Concavity in a coupling for hard-core bosons on a strip of three triangles

The bonds ⟨ij⟩ are 1–2, 1–3, 2–3, 2–4, 3–4, 3–5, 4–5. N bosons, at most one to a site, have H = Σ [V nᵢnⱼ − t(bᵢ†bⱼ + bⱼ†bᵢ)]. Bound the lowest eigenvalue E(V) over the whole range given, and at its midpoint the ground-state mean O of dH/dV, which is Σ nᵢnⱼ.
  (a) N = 2; t = 1; −6 ≤ V ≤ −2
  (b) N = 2; t = 2; −4 ≤ V ≤ 2
  (c) N = 2; t = 2 on 2–4 and 1 elsewhere; −7 ≤ V ≤ −1
  (d) N = 2; t = 1; 1 ≤ V ≤ 3

Bounds are rounded outwards (lower ones down, upper ones up). Percentages come from the rounded numbers as printed.

(a) No off-diagonal element is positive, so by Perron–Frobenius some ground state is nonnegative and has every symmetry. Up to the site permutation (1 5)(2 4), the amplitudes (with their weights) are ψ₁ on 11000 (2), ψ₂ on 10100 (2), ψ₃ on 10010 (2), ψ₄ on 10001 (1), ψ₅ on 01100 (2), ψ₆ on 01010 (1). The weight w counts the configurations that share an amplitude. H is symmetric for the squared norm Σ wψ², and ⟨H⟩ = Σ wψ(Hψ)/Σ wψ². On the amplitudes, H acts as
  (Hψ)₁ = Vψ₁ − ψ₂ − ψ₃ − ψ₅
  (Hψ)₂ = −ψ₁ + Vψ₂ − ψ₃ − ψ₄ − ψ₅
  (Hψ)₃ = −ψ₁ − ψ₂ − ψ₄ − ψ₅ − ψ₆
  (Hψ)₄ = −2ψ₂ − 2ψ₃
  (Hψ)₅ = −ψ₁ − ψ₂ − ψ₃ + (−1 + V)ψ₅ − ψ₆
  (Hψ)₆ = −2ψ₃ − 2ψ₅ + Vψ₆

For any positive ψ, the lowest level is a weighted average of the entry-by-entry ratios Hψ/ψ, as the overlap of ψ with that nonnegative ground state shows. So the least ratio is a lower bound (Barta). Barta's bound at the two ends:
  at V = −6, ψ = (31, 33, 18, 11, 52, 42) gives Hψ = (−289, −310, −169, −102, −488, −392) and E ≥ −310/33 ≥ −9.40
  at V = −2, ψ = (35, 41, 36, 27, 57, 49) gives Hψ = (−204, −237, −209, −154, −332, −284) and E ≥ −204/35 ≥ −5.83
A minimum of linear functions is concave, so in between E lies above the chord through these bounds: E ≥ −4.045 + 0.8925V.

The trial state (8, 9, 6, 4, 13, 11) gives
  E ≤ [−448 − 558 − 540 − 120 − 1222 − 418 + (128 + 162 + 338 + 121)V]/(128 + 162 + 72 + 16 + 338 + 121) = (−3306 + 749V)/837,
so −7.615 ≤ E(−4) ≤ −7.52. The midpoint's ground state is a trial state at both ends, so E(midpoint ± s) ≤ E(midpoint) ± sO. Thus (−5.83 + 7.52)/2 ≤ O ≤ (−7.52 + 9.4)/2, or 0.845 ≤ O ≤ 0.940. Numerically (uncertified) E(−4) ≈ −7.531 and O ≈ 0.897, so the range is 11% of |O|.

(b) Now
  (Hψ)₁ = Vψ₁ − 2ψ₂ − 2ψ₃ − 2ψ₅
  (Hψ)₂ = −2ψ₁ + Vψ₂ − 2ψ₃ − 2ψ₄ − 2ψ₅
  (Hψ)₃ = −2ψ₁ − 2ψ₂ − 2ψ₄ − 2ψ₅ − 2ψ₆
  (Hψ)₄ = −4ψ₂ − 4ψ₃
  (Hψ)₅ = −2ψ₁ − 2ψ₂ − 2ψ₃ + (−2 + V)ψ₅ − 2ψ₆
  (Hψ)₆ = −4ψ₃ − 4ψ₅ + Vψ₆

Barta's bound at the two ends:
  at V = −4, ψ = (35, 41, 36, 27, 57, 49) gives Hψ = (−408, −474, −418, −308, −664, −568) and E ≥ −408/35 ≥ −11.66
  at V = 2, ψ = (25, 33, 47, 43, 38, 36) gives Hψ = (−186, −240, −350, −320, −282, −268) and E ≥ −350/47 ≥ −7.45
The chord gives E ≥ −8.856 + 0.701V, with its left end kept and its slope rounded down.

The trial state (9, 11, 12, 10, 14, 13) gives
  E ≤ [−1332 − 1980 − 2736 − 920 − 3304 − 1352 + (162 + 242 + 392 + 169)V]/(162 + 242 + 288 + 100 + 392 + 169) = (−11624 + 965V)/1353,
so −9.557 ≤ E(−1) ≤ −9.3. The ends then give (−7.45 + 9.3)/3 ≤ O ≤ (−9.3 + 11.66)/3, or 0.616 ≤ O ≤ 0.787. Numerically E(−1) ≈ −9.307 and O ≈ 0.709, so the range is 24% of |O|.

(c) Now
  (Hψ)₁ = Vψ₁ − ψ₂ − 2ψ₃ − ψ₅
  (Hψ)₂ = −ψ₁ + Vψ₂ − ψ₃ − ψ₄ − ψ₅
  (Hψ)₃ = −2ψ₁ − ψ₂ − ψ₄ − ψ₅ − ψ₆
  (Hψ)₄ = −2ψ₂ − 2ψ₃
  (Hψ)₅ = −ψ₁ − ψ₂ − ψ₃ + (−2 + V)ψ₅ − ψ₆
  (Hψ)₆ = −2ψ₃ − 2ψ₅ + Vψ₆

Barta's bound at the two ends:
  at V = −7, ψ = (14, 13, 8, 4, 26, 17) gives Hψ = (−153, −143, −88, −42, −286, −187) and E ≥ −11
  at V = −1, ψ = (28, 26, 31, 20, 43, 32) gives Hψ = (−159, −148, −177, −114, −246, −180) and E ≥ −246/43 ≥ −5.73
The chord gives E ≥ −4.854 + 0.878V, with its left end kept and its slope rounded down.

The trial state (5, 5, 4, 2, 9, 6) gives
  E ≤ [−220 − 200 − 256 − 36 − 684 − 156 + (50 + 50 + 162 + 36)V]/(50 + 50 + 32 + 4 + 162 + 36) = (−1552 + 298V)/334,
so −8.366 ≤ E(−4) ≤ −8.21. The ends then give (−5.73 + 8.21)/3 ≤ O ≤ (−8.21 + 11)/3, or 0.826 ≤ O ≤ 0.930. Numerically E(−4) ≈ −8.219 and O ≈ 0.894, so the range is 12% of |O|.

(d) Now
  (Hψ)₁ = Vψ₁ − ψ₂ − ψ₃ − ψ₅
  (Hψ)₂ = −ψ₁ + Vψ₂ − ψ₃ − ψ₄ − ψ₅
  (Hψ)₃ = −ψ₁ − ψ₂ − ψ₄ − ψ₅ − ψ₆
  (Hψ)₄ = −2ψ₂ − 2ψ₃
  (Hψ)₅ = −ψ₁ − ψ₂ − ψ₃ + (−1 + V)ψ₅ − ψ₆
  (Hψ)₆ = −2ψ₃ − 2ψ₅ + Vψ₆

Barta's bound at the two ends:
  at V = 1, ψ = (25, 33, 47, 43, 38, 36) gives Hψ = (−93, −120, −175, −160, −141, −134) and E ≥ −175/47 ≥ −3.73
  at V = 3, ψ = (16, 23, 47, 49, 23, 24) gives Hψ = (−45, −66, −135, −140, −64, −68) and E ≥ −135/47 ≥ −2.88
The chord gives E ≥ −4.155 + 0.425V.

The trial state (6, 8, 14, 14, 9, 9) gives
  E ≤ [−372 − 688 − 1288 − 616 − 828 − 414 + (72 + 128 + 162 + 81)V]/(72 + 128 + 392 + 196 + 162 + 81) = (−4206 + 443V)/1031,
so −3.305 ≤ E(2) ≤ −3.22. The ends then give (−2.88 + 3.22) ≤ O ≤ (−3.22 + 3.73), or 0.340 ≤ O ≤ 0.510. Numerically E(2) ≈ −3.222 and O ≈ 0.424, so the range is 40% of |O|.